Building the Kantorovich potential of five electrons on 11 sites of a honeycomb lattice

A finite lattice model has five electrons, at most one per site. Along two unit vectors at 60°, the sites are A (2,0), B (4,0), C (3,1), D (0,2), E (1,2), F (3,2), G (4,2), H (1,3), J (2,3), K (0,4), L (2,4):

    A   B
       C
  D E   F G
     H J
    K   L

The Coulomb pair energy 36/r is rounded to w = 36, 21, 18, 14, 12, 10, 9 at squared distances r² = 1, 3, 4, 7, 9, 12, 16. The mean occupations are ρ = A 0.65, B 0.35, C 0.6, D 0.7, E 0.2, F 0.75, G 0.25, H 0.25, J 0.55, K 0.45, L 0.25. A plan is a mixture of configurations (lists of occupied sites) with these means, and V is the least mean repulsion of any plan. No quantum state with these occupations has less.

The pair energies are
   B  C  D  E  F  G  H  J  K  L
A 18 21 18 21 14 10 14 12 10  9
B    36 10 14 21 18 12 14  9 10
C       14 21 36 21 18 21 12 14
D          36 12  9 21 14 18 10
E             18 12 36 21 21 14
F                36 21 36 14 21
G                   14 21 10 18
H                      36 36 21
J                         21 36
K                            18

Given any potential u on the sites, call a configuration's repulsion minus its sum of u its net energy. If c is the lowest of the 462 net energies, averaging gives V ≥ c + Σ u_i ρ_i. Start from the Hartree potential Σ_{j≠i} w_ij ρ_j, rounded: u = A 66, B 81, C 97, D 66, E 106, F 96, G 85, H 107, J 99, K 72, L 81. The lowest is BEGHL, with c = 169 − 81 − 106 − 85 − 107 − 81 = −291, so V ≥ −291 + 423.95 = 132.95.

If every lowest configuration has at most k electrons in a set S, but ρ(S) > k, raising u on S by δ gains δ(ρ(S) − k), until a fuller configuration ties. Each step scans many sets for an S with a large gain. It lists the configurations that are lowest, then one that ties with them soonest and its present net energy.
1. S = AD has ρ = 1.35 but gets none from BEGHL. BDGHL has 1 there, at 143 − 81 − 66 − 85 − 107 − 81 = −277, so δ = 14. Now u = (80, 81, 97, 80, 106, 96, 85, 107, 99, 72, 81), c = −291, V ≥ 151.85.
2. S = DFJK has ρ = 2.45 but gets at most 1 from BDGHL, BEGHL. BDFHL has 2 there, at 159 − 81 − 80 − 96 − 107 − 81 = −286, so δ = 5. Now u = (80, 81, 97, 85, 106, 101, 85, 107, 104, 77, 81), c = −296, V ≥ 159.1.
3. S = CFK has ρ = 1.8 but gets at most 1 from BDFHL, BDGHL. CEGJK has 2 there, at 181 − 97 − 106 − 85 − 104 − 77 = −288, so δ = 8. Now u = (80, 81, 105, 85, 106, 109, 85, 107, 104, 85, 81), c = −304, V ≥ 165.5.
4. S = AFJ has ρ = 1.95 but gets 1 from BDFHL, CEGJK. ABDFH has 2 there, at 161 − 80 − 81 − 85 − 109 − 107 = −301, so δ = 3. Now u = (83, 81, 105, 85, 106, 112, 85, 107, 107, 85, 81), c = −307, V ≥ 168.35.
5. S = CF has ρ = 1.35 but gets at most 1 from ABDFH, ABEFK, ADFHL, AEFKL, AEGJK, BDFHL, CEGJK. ACDFH has 2 there, at 189 − 83 − 105 − 85 − 112 − 107 = −303, so δ = 4. Now u = (83, 81, 109, 85, 106, 116, 85, 107, 107, 85, 81), c = −311, V ≥ 169.75.
6. S = BCFJ has ρ = 2.25 but gets at most 2 from ABDFH, ABEFK, ACDFH, ACEFK, ADFHL, AEFKL, BDFHL, CEGJK. BEFJK has 3 there, at 189 − 81 − 106 − 116 − 107 − 85 = −306, so δ = 5. Now u = (83, 86, 114, 85, 106, 121, 85, 107, 112, 85, 81), c = −321, V ≥ 171.
7. S = ADEJL has ρ = 2.35 but gets 2 from ABDFH, ABEFK, ACDFH, ACEFK, BDFHL, BEFJK, CEGJK. ABEFJ has 3 there, at 189 − 83 − 86 − 106 − 121 − 112 = −319, so δ = 2. Now u = (85, 86, 114, 87, 108, 121, 85, 107, 114, 85, 83), c = −325, V ≥ 171.7.
8. S = ABCDFGJKL has ρ = 4.55 but gets 4 from ABDFH, ABEFJ, ABEFK, ACDFH, ACEFK, ACEGJ, ACEJK, AEFJK, BDFHL, BEFJK, CEGJK. ABDFJ has 5 there, at 169 − 85 − 86 − 87 − 121 − 114 = −324, so δ = 1. Now u = (86, 87, 115, 88, 108, 122, 86, 107, 115, 86, 84), c = −329, V ≥ 172.25.
9. S = CFJL has ρ = 2.15 but gets at most 2 from 17 configurations. ACDFJ has 3 there, at 198 − 86 − 115 − 88 − 122 − 115 = −328, so δ = 1. Now u = (86, 87, 116, 88, 108, 123, 86, 107, 116, 86, 85), c = −331, V ≥ 172.4.
10. S = ADFGKL has ρ = 3.05 but gets at most 3 from 18 configurations. ACDFK has 4 there, at 169 − 86 − 116 − 88 − 123 − 86 = −330, so δ = 1. Now u = (87, 87, 116, 89, 108, 124, 87, 107, 116, 87, 86), c = −334, V ≥ 172.45.

The lowest configurations can now be mixed into ρ, and such a plan attains the bound:
probability | configuration | repulsion | sum of u
0.25 | BDFHL | 10 + 21 + 12 + 10 + 12 + 21 + 10 + 21 + 21 + 21 = 159 | 493
0.2 | ACEFK | 21 + 21 + 14 + 10 + 21 + 36 + 12 + 18 + 21 + 14 = 188 | 522
0.15 | ACDGJ | 21 + 18 + 10 + 12 + 14 + 21 + 21 + 9 + 14 + 21 = 161 | 495
0.1 | ABDFJ | 18 + 18 + 14 + 12 + 10 + 21 + 14 + 12 + 14 + 36 = 169 | 503
0.1 | ACGJK | 21 + 10 + 12 + 10 + 21 + 21 + 12 + 21 + 10 + 21 = 159 | 493
0.1 | CDFJK | 14 + 36 + 21 + 12 + 12 + 14 + 18 + 36 + 14 + 21 = 198 | 532
0.05 | ACDFJ | 21 + 18 + 14 + 12 + 14 + 36 + 21 + 12 + 14 + 36 = 198 | 532
0.05 | ADFJK | 18 + 14 + 12 + 10 + 12 + 14 + 18 + 36 + 14 + 21 = 169 | 503
Hence V = 0.25·159 + 0.2·188 + 0.15·161 + 0.1·169 + 0.1·159 + 0.1·198 + 0.05·198 + 0.05·169 = 172.45, which is 39.09 below the mean field, Σ_{i<j} w_ij ρ_i ρ_j = 211.54. Relative to that 39.09, the gap was 101% initially, 34% after step 2, 6.9% after step 5, 0.51% after step 8 and 0.13% after step 9.

A state with this density exceeds V by its mean net energy above c. The next configurations are ABDFH (1 above), ABEFJ (1 above), ABEFK (1 above), ACDFL (1 above), ACEGJ (1 above) and ACEJK (1 above), which ties with four others. So any state with this density, quantum or classical, whose repulsion is at most 172.55 has at least 90% of its probability on the 15 lowest ones.